Bounds from closed walks for the mass-imbalanced Hubbard model on a chain with four-rings and four sites per cell at n = 1

Spin-½ electrons move on an infinite one-dimensional lattice with sites A, B, C and D in each cell. Each cell's bonds, with the far end's cell offset in brackets, are of four types:
  α: A–D
  β: B–D, C–D
  γ: A–A(1)
  δ: D–D(1)
Coordination numbers are 3 for A, 1 for B and C, and 5 for D.

  H = Σ_bonds [−t↑ T↑_ij − t↓ T↓_ij] + Σ_sites U d_i,

with T↑_ij = c†_i↑ c_j↑ + h.c., T↓_ij = c†_i↓ c_j↓ + h.c., n_i = n_i↑ + n_i↓ and d_i = n_i↑ n_i↓. Here t↑ = 1, t↓ = 0.2 and U = 4. There is n = 1 electron per site, with any magnetization, and e is the ground-state energy per site. What do closed walks prove about e and ⟨d⟩?

Bounds are rounded outwards (lower ones down, upper ones up). Gaps come from the printed bounds, as does the percentage after “at least”, which is rounded down.

The Langer–Mattis bound. The lattice is bipartite, so averaging over particle–hole conjugation makes every ⟨n_iσ⟩ = ½. Then b_iσ = (2n_i,−σ − 1)c_iσ has {b, b†} = 1 and ⟨{c, b†}⟩ = 0, so c and b obey Pauli's principle as two orbitals would. Since d = (c†b + b†c)/4 + n_σ/2, H is quadratic in them apart from U/4 per site, and a level ε of the spin-up hopping matrix gives the block [[ε, 5/6], [5/6, 0]] for spin up and 0.2 times that for spin down, with U shared in the ratio of the hoppings. Filling the negative levels gives
  e ≥ 1 − avg √(0.36ε² + 1),
where avg is the mean over that matrix's spectrum. Freezing the down spins on either sublattice, with equal probability, puts the up spins in a staggered potential ±2, so
  e ≤ 1 − avg √(0.25ε² + 1).

At wave number k the levels solve ε⁴ + (4 cos k)ε³ − (1 − 2 cos 2k)ε² − (4 cos k)ε = 0. Let w count the walks of j steps to each site. Then Σw², averaged over the start, is M_2j = avg ε^2j.
  From A, by j:
    1: 1 on A(−1), D, A(1). Σw² = 3.
    2: 3 on A; 2 on D(−1), D(1); 1 on A(−2), B, C, A(2). Σw² = 21.
    3: 9 on D; 6 on A(−1), A(1); 3 on D(−2), D(2); 2 on B(−1), C(−1), B(1), C(1); 1 on A(−3), A(3). Σw² = 189.
    4: 22 on D(−1), D(1); 21 on A; 10 on A(−2), A(2); 9 on B, C; 4 on D(−3), D(3); 3 on B(−2), C(−2), B(2), C(2); 1 on A(−4), A(4). Σw² = 1841.
    5: 83 on D; 53 on A(−1), A(1); 42 on D(−2), D(2); 22 on B(−1), C(−1), B(1), C(1); 15 on A(−3), A(3); 5 on D(−4), D(4); 4 on B(−3), C(−3), B(3), C(3); 1 on A(−5), A(5). Σw² = 18537.
  From B (and likewise C), by j:
    1: 1 on D. Σw² = 1.
    2: 1 on D(−1), A, B, C, D(1). Σw² = 5.
    3: 5 on D; 2 on A(−1), A(1); 1 on D(−2), B(−1), C(−1), B(1), C(1), D(2). Σw² = 39.
    4: 10 on D(−1), D(1); 9 on A; 5 on B, C; 3 on A(−2), A(2); 1 on D(−3), B(−2), C(−2), B(2), C(2), D(3). Σw² = 355.
    5: 39 on D; 22 on A(−1), A(1); 16 on D(−2), D(2); 10 on B(−1), C(−1), B(1), C(1); 4 on A(−3), A(3); 1 on D(−4), B(−3), C(−3), B(3), C(3), D(4). Σw² = 3439.
    6: 97 on D(−1), D(1); 83 on A; 42 on A(−2), A(2); 39 on B, C; 23 on D(−3), D(3); 16 on B(−2), C(−2), B(2), C(2); 5 on A(−4), A(4); 1 on D(−5), B(−4), C(−4), B(4), C(4), D(5). Σw² = 34415.
  From D, by j:
    1: 1 on D(−1), A, B, C, D(1). Σw² = 5.
    2: 5 on D; 2 on A(−1), A(1); 1 on D(−2), B(−1), C(−1), B(1), C(1), D(2). Σw² = 39.
    3: 10 on D(−1), D(1); 9 on A; 5 on B, C; 3 on A(−2), A(2); 1 on D(−3), B(−2), C(−2), B(2), C(2), D(3). Σw² = 355.
    4: 39 on D; 22 on A(−1), A(1); 16 on D(−2), D(2); 10 on B(−1), C(−1), B(1), C(1); 4 on A(−3), A(3); 1 on D(−4), B(−3), C(−3), B(3), C(3), D(4). Σw² = 3439.
    5: 97 on D(−1), D(1); 83 on A; 42 on A(−2), A(2); 39 on B, C; 23 on D(−3), D(3); 16 on B(−2), C(−2), B(2), C(2); 5 on A(−4), A(4); 1 on D(−5), B(−4), C(−4), B(4), C(4), D(5). Σw² = 34415.
Carried on to j = 6, this gives M_2 = (3 + 2 × 1 + 5)/4 = 2.5, M_4 = (21 + 2 × 5 + 39)/4 = 17.5, M_6 = (189 + 2 × 39 + 355)/4 = 155.5, M_8 = (1841 + 2 × 355 + 3439)/4 = 1497.5, M_10 = 14957.5 and M_12 = 152606.5.

In x = ε², the square root has negative even derivatives and positive odd ones. So Gauss's quadrature overestimates its mean, and Radau's, with an extra node at x = 0, underestimates it.
  One Gauss node, at M_2: e ≥ 1 − √(0.36 × 2.5 + 1) ≥ −0.3785.
  One Radau node, at M_4/M_2 = 7 with weight M_2²/M_4 = 5/14: 1 − (9/14) × 1 − (5/14)√(0.25 × 7 + 1) gives e ≤ −0.2351.
More nodes are zeros of the orthogonal polynomials P_(j+1) = εP_j − a_j P_(j−1), with a_j = 2.5, 4.5, 44/15, 406/165, 2549/957, ≈3.4331. Numbers marked ≈ are rounded from exact fractions, which the later steps use. Each sum is of weight × square root, and its bound is certified from unrounded values.
  Gauss, to M_6: 15x² − 149x + 110 = 0 at 0.80320 and 9.13013; 0.79623 × 1.13541 + 0.20377 × 2.07047 ≈ 1.32595, so e ≥ −0.3260.
  Radau, to M_8: 165x² − 2045x + 4052 = 0 at 2.47610 and 9.91784; 0.45089 × 1.00000 + 0.39587 × 1.27241 + 0.15324 × 1.86533 ≈ 1.24044, so e ≤ −0.2404.
  Gauss, to M_10: 261x³ − 3930x² + 13315x − 5098 = 0 at 0.43781, 4.34017 and 10.27950; 0.66567 × 1.07592 + 0.20679 × 1.60077 + 0.12754 × 2.16809 ≈ 1.32375, so e ≥ −0.3238.
  Radau, to M_12: 5098x³ − 94265x² + 476995x − 529384 = 0 at 1.53888, 6.38740 and 10.56430; 0.36608 × 1.00000 + 0.40898 × 1.17674 + 0.12108 × 1.61147 + 0.10386 × 1.90816 ≈ 1.24064, so e ≤ −0.2406.
Walks of 16, 24 or 32 steps give −0.3236 ≤ e ≤ −0.2406, in <0.1 s. By Radau's rule the lower formula is at most −0.3235.

Anderson's bound instead spreads one cell of H − μN over equivalent terms of an operator h on the sites A0 B0 C0 D0 A1 D1, numbered from 1, and takes its lowest level over all particle numbers. Sites are named by position, so B1 is site B of cell 1. The best weights, at μ = 2, round to
  h = −0.12 T↓_14 − 0.08 T↓_56 − 0.4(T↓_24 + T↓_34)/2 − 0.2 T↓_15 − 0.2 T↓_46 − 0.61 T↑_14 − 0.39 T↑_56 − 2(T↑_24 + T↑_34)/2 − T↑_15 − T↑_46 + 1.5 d_1 + 2.5 d_5 + 8(d_2 + d_3)/2 + 4.15 d_4 − 0.15 d_6 − 0.75 n_1 − 1.25 n_5 − 4(n_2 + n_3)/2 − 2.08 n_4 + 0.08 n_6.
With 0, 1, 2, … electrons the lowest levels are about 0.00, −3.70, −5.76, −7.76, −8.99, −9.522, −9.519, −9.515, −8.98, −7.76, −5.76, −3.69, 0.00. The proved minimum gives e ≥ [−9.5222 + 2 × 4]/4 ≥ −0.3806. A separate certificate, not shown, has less rounded coefficients, and its own minimum over all particle numbers gives −0.3798.
Below, U varies, and the best bounds' gap is relative to |upper bound|. The upper bound is the better of the frozen state and a staggered Fermi sea.
U | Langer–Mattis | cluster | upper bound | gap
1 | −0.5576 | −0.6680 | −0.4947 | 13%
2 | −0.4532 | −0.5417 | −0.3504 | 29%
4 | −0.3236 | −0.3798 | −0.2406 | 34%
8 | −0.1990 | −0.2278 | −0.1426 | 40%
16 | −0.1085 | −0.1223 | −0.0761 | 43%
The cluster is better in no row. At large U the two formulas tend to −1.8/|U| and −1.25/|U|.

At U = 4, a matrix-product state of bond dimension 100 improves the upper bound to −0.2669, so at least 31% of the gap between the two 32-step bounds lies on the upper side. Thus −0.3236 ≤ e ≤ −0.2669. The lower bound comes from walks of 32 steps, by a separate certificate that is not shown. Since e is concave in U with slope ⟨d⟩, the chord to U = 8 gives ⟨d⟩ ≥ (−0.1990 + 0.2669)/4 ≥ 0.016, and that to U = 2 gives ⟨d⟩ ≤ (−0.2669 + 0.4532)/2 ≤ 0.094. Uncertified, the lower formula's slope is 0.048, and the best trial state has 0.047.